Four neutrons in the 0h11/2 shell with an attraction in J = 2 pairs alone: bounds on the ground state

Four neutrons occupy one j = 11/2 orbit, a finite basis of 12 states. In MeV,
H = −n₂,
where n_J counts the pairs of angular momentum J = 0, 2, …, 10. The lowest level thus has as many J = 2 pairs as its quantum numbers permit. Bound E, the lowest of the 33 levels with any total spin I.

After allowing for any numerical error, bounds are rounded outwards (lower ones down, upper ones up). Gaps and percentages come from the printed numbers.

⟨H⟩ depends only on the mean n_J ≥ 0, so minimizing it under any conditions that every state obeys bounds E from below. There are 4·3/2 = 6 pairs, so E ≥ 6·(−1) = −6. That minimum has n₂ = 6.

The square of the rank-k multipole operator (k = 1, …, 11) can't be negative. Recoupled into pairs, it is G_k = 4 + 2 Σ R_k(J) n_J ≥ 0, with R_k(J) = −12{11/2 11/2 J; 11/2 11/2 k} (a 6j symbol). With v particles unpaired (the seniority), the quasi-spin Casimir gives n₀ = (4 − v)(10 − v)/24. The levels divide into 1 with v = 0, 5 with v = 2 and 27 with v = 4, so n₀ ≤ 5/3.

Of these 12 inequalities the minimum violates four. Each step imposes the violated one that raises the bound most. Bounds come from the unrounded minima.
1. G₁₁ = 4 − (58786 n₀ + 35530 n₂ + 10659 n₄ + 1463 n₆ + 77 n₈ + n₁₀)/29393 is −3.25 there. Imposing G₁₁ ≥ 0 gives E ≥ −3.31, at n₂ ≈ 3.31 and n₁₀ ≈ 2.69. In its place, G₁ (which was −7.0) would give −3.60, G₃ (which was −2.4) would give −4.79 and G₈ (which was −2.1) would give −5.30.
2. G₃ = 4 − (6006 n₀ + 3198 n₂ − 1058 n₄ − 2730 n₆ + 294 n₈ + 2574 n₁₀)/3003 is −1.83 there. Imposing G₃ ≥ 0 gives E ≥ −3.31, at n₂ ≈ 3.30, n₈ ≈ 2.41 and n₁₀ ≈ 0.287.
3. G₁ = 4 − (286 n₀ + 262 n₂ + 206 n₄ + 118 n₆ − 2 n₈ − 154 n₁₀)/143 is −1.7 there. Imposing G₁ ≥ 0 gives E ≥ −2.95, at n₂ = 165/56, n₆ ≈ 0.994 and n₁₀ ≈ 2.06. In its place, G₈ (which was −0.54) would give −3.27.
Now all 12 hold, and G₁₁ is no longer tight. The linear program's multipliers give a certificate, in which no term after the first is negative in this sector. Using Σ n_J = 6,
H = −165/56 + (11/8) n₀ + (121/312) n₄ + (57/728) n₈ + (11/32) G₃ + (143/448) G₁ ≥ −165/56.
Leaving out one group at a time, the linear program falls to −5.30 without the odd-rank G_k, and can spare seniority or the even-rank G_k.

Trial states in this sector bound E from above. The one of seniority 0, with n_J ≈ 1.67, 0.33, 0.60, 0.87, 1.13, 1.40, gives E ≤ −0.33. The best vector in 33 determinants (5 ms), with n_J ≈ 0.002, 1.92, 0.80, 0.90, 0.53, 1.84, gives E ≤ −1.91. The best vector's excess of 1.04 MeV over −2.95 comes from the certificate's terms (multiplier times value in the unrounded state), led by (11/32)·1.43 for G₃ (47%), (121/312)·0.804 for n₄ (30%), (143/448)·0.559 for G₁ (17%) and (57/728)·0.533 for n₈ (4%). The other 2% is rounding and smaller terms.

For O of the form a†a†a† (T1) or a†a†a (T2), the three-body terms of O†O + OO† ≥ 0 cancel, which leaves 28 matrix conditions on the n_J, of size ≤ 6. Step 3 violates eleven, above all T2 at rank 5/2. That one implies −34 n₀ − 61 n₂ + 229 n₄ + 47 n₆ + 54 n₈ − 26 n₁₀ ≥ 0, where step 3 has −187, and this cut alone gives −2.63. With all 28, a minimum (uncertified) has n_J ≈ 0.00, 2.26, 0.53, 1.10, 0.29, 1.82.
conditions | E ≥ | gap | time
sum rules | −6.00 | 280% | <1 ms
linear program | −2.95 | 71% | <1 ms
+ T1 | −2.95 | 71% | 10 ms
+ T2 | −2.27 | 25% | 30 ms
Gaps to the upper bound are shares of the 1.46 MeV of binding below −0.45, the mean energy of all states. So −2.27 ≤ E ≤ −1.91 MeV, with the lower bound from the T2 row, whose own certificate isn't printed.

For neighbouring particle numbers, the two lower bounds and the upper one are:
neutrons | levels | linear program | + T1, T2 | E ≤
2 | 6 | −1.00 | −1.00 | −0.99
3 | 15 | −2.14 | −1.71 | −1.41
4 | 33 | −2.95 | −2.27 | −1.91
5 | 49 | −3.72 | −2.79 | −2.52
6 | 58 | −4.37 | −3.23 | −2.83
The second difference E(3) + E(5) − 2E(4) is therefore between −0.68 and 0.61 MeV. Its sign is left open.